Replacing the long-range repulsion in a C₁₂H₁₂ hydrocarbon with one square by a short-range lower bound

The molecule is C₁₂H₁₂, with the SMILES C=CC=CC(=CC=C)C1=CC=C1. Its 12 carbons, numbered in that order, have one π orbital each, and the 12 bonds are 1–2–…–8, 9–10–11–12, 5–9 and 9–12. The Hamiltonian is H = −t Σ hᵢⱼ + U Σ nᵢ↑nᵢ↓ + Σ Vᵢⱼ(nᵢ − 1)(nⱼ − 1), where hᵢⱼ = Σσ (c†ᵢσ cⱼσ + h.c.) hops along a bond. Here t = 2.4 eV and U = 11.13 eV. The geometry is idealized as flat, with bonds of 1.4 Å, regular rings, radial bonds from the rings and 120° angles in the chains; 1–2–3–4, 2–3–4–5, 3–4–5–6, 9–5–6–7, 4–5–9–10 and 5–6–7–8 are trans. The last sum has each pair of atoms once. At r Å apart, Vᵢⱼ is the Mataga–Nishimoto form U/(1 + Ur/14.4) rounded to 0.01 eV, which at the shortest distances gives 5.35 eV at 1.40 Å, 4.40 eV at 1.98 Å and 3.87 eV at 2.425 Å.

E₀ is the lowest energy of this finite Pariser–Parr–Pople model with 12 π electrons. How much of the repulsion can a short-range model keep, while staying below it as an operator?

Bounds are rounded outwards (lower ones down, upper ones up), and the uniform repulsion W is rounded down. Errors come from the printed numbers.

Up to one-body terms the repulsion is ½Σᵢⱼ Vᵢⱼnᵢnⱼ, with Vᵢᵢ = U. Some of its rows are:
atom 1: 11.13, 5.35, 3.87, 2.88, 2.34, 1.95, 1.87, 1.58, 2.27, 1.89, 2.00, 2.47
atom 2: 5.35, 11.13, 5.35, 3.87, 2.88, 2.34, 2.27, 1.87, 2.62, 2.10, 2.13, 2.69
atom 3: 3.87, 5.35, 11.13, 5.35, 3.87, 2.88, 2.62, 2.09, 3.52, 2.64, 2.64, 3.53
atom 4: 2.88, 3.87, 5.35, 11.13, 5.35, 3.87, 3.52, 2.62, 3.87, 2.83, 2.59, 3.28
atom 5: 2.34, 2.88, 3.87, 5.35, 11.13, 5.35, 3.87, 2.88, 5.35, 3.71, 3.08, 3.71
atom 6: 1.95, 2.34, 2.88, 3.87, 5.35, 11.13, 5.35, 3.87, 3.87, 3.28, 2.59, 2.83

Put xᵢ = nᵢ − 1, so that Σxᵢ = 0; all eigenvalues below are on such neutral vectors. If V − W is positive semidefinite on them, dropping ½x·(V − W)x can only lower the energy. This is Onsager's argument, and it leaves the repulsion W and a one-body potential. The simpler model's ground state, tried in the full H, also gives an upper bound. A uniform on-site W can be as large as V's least eigenvalue, 4.540 eV, whose charge pattern is (0.002, 0.03, −0.12, 0.29, −0.55, 0.29, −0.15, 0.04, 0.53, −0.30, 0.21, −0.27). With W = 4.53 eV, the dropped term's mean in H's numerical ground state is spread over V's eigenvectors as follows.

eigenvalue v | ⟨x²⟩ along it | ½(v − 4.53)⟨x²⟩
4.540 | 0.4860 | 0.002
4.881 | 0.4469 | 0.078
5.123 | 0.4651 | 0.138
5.376 | 0.4183 | 0.177
5.919 | 0.3959 | 0.275
6.388 | 0.2927 | 0.272
6.587 | 0.2333 | 0.240
7.532 | 0.1961 | 0.294
10.132 | 0.1353 | 0.379
14.738 | 0.0494 | 0.252
15.058 | 0.0323 | 0.170

A small semidefinite program then chooses, for each of three ranges, a W that is positive semidefinite on neutral vectors and makes that mean nearly least, and V − W ⪰ 0 is checked exactly after rounding. The longest-ranged W is not shown. The table has each entry where some W isn't 0.

atom or pair | V | W on-site | W up to one bond
1 | 11.13 | 6.61 | 8.02
2 | 11.13 | 4.28 | 7.04
3 | 11.13 | 4.96 | 5.37
4 | 11.13 | 5.12 | 6.10
5 | 11.13 | 3.67 | 6.34
6 | 11.13 | 5.73 | 5.76
7 | 11.13 | 3.60 | 5.87
8 | 11.13 | 7.31 | 7.93
9 | 11.13 | 4.42 | 5.36
10 | 11.13 | 4.34 | 6.16
11 | 11.13 | 5.18 | 7.29
12 | 11.13 | 4.83 | 6.51
1–2 | 5.35 | 0 | 2.00
2–3 | 5.35 | 0 | 0.63
3–4 | 5.35 | 0 | 0.46
4–5 | 5.35 | 0 | 0.99
5–6 | 5.35 | 0 | 0.81
5–9 | 5.35 | 0 | 0.74
6–7 | 5.35 | 0 | 0.32
7–8 | 5.35 | 0 | 1.29
9–10 | 5.35 | 0 | 0.24
9–12 | 5.35 | 0 | 0.51
10–11 | 5.35 | 0 | 1.17
11–12 | 5.35 | 0 | 1.31

Each interacting model's energy is certified by Barta's inequality in Lieb's cone of spin-reflection-positive states, in about 6.8 s. The best determinant found, which breaks spin symmetry with |n↑ − n↓| up to 0.71, gives −18.590 eV, which is 2.147 eV above the last row's upper bound. Errors are measured from that bound, as shares of this correlation energy.

W | largest eigenvalue of V − W | dropped term's mean in H's state | Σ⟨nᵢ↑nᵢ↓⟩ in the simpler model | E₀ ≥ | E₀ ≤ | lower bound's error
none (Hartree) | 15.06 | 9.416 | degenerate | −33.947 | – | 615%
uniform on-site | 10.53 | 2.277 | 1.88 | −23.345 | −20.325 | 121%
on-site | 10.15 | 1.664 | 1.79 | −22.640 | −20.438 | 89%
up to one bond | 6.91 | 0.684 | 1.67 | −21.476 | −20.672 | 34%
up to two bonds | 3.44 | 0.404 | 1.62 | −21.155 | −20.722 | 19%
all of V | 0.00 | 0.000 | 1.58 | −20.738 | −20.737 | –

Cutting V off in the fluctuations x, while keeping the one-body potential, isn't safe. Taking U alone or U and the bonds' Vᵢⱼ as W leaves least eigenvalues of −6.59 and −7.94 eV in V − W, and gives energies of about −14.457 and −20.675 eV, both above E₀.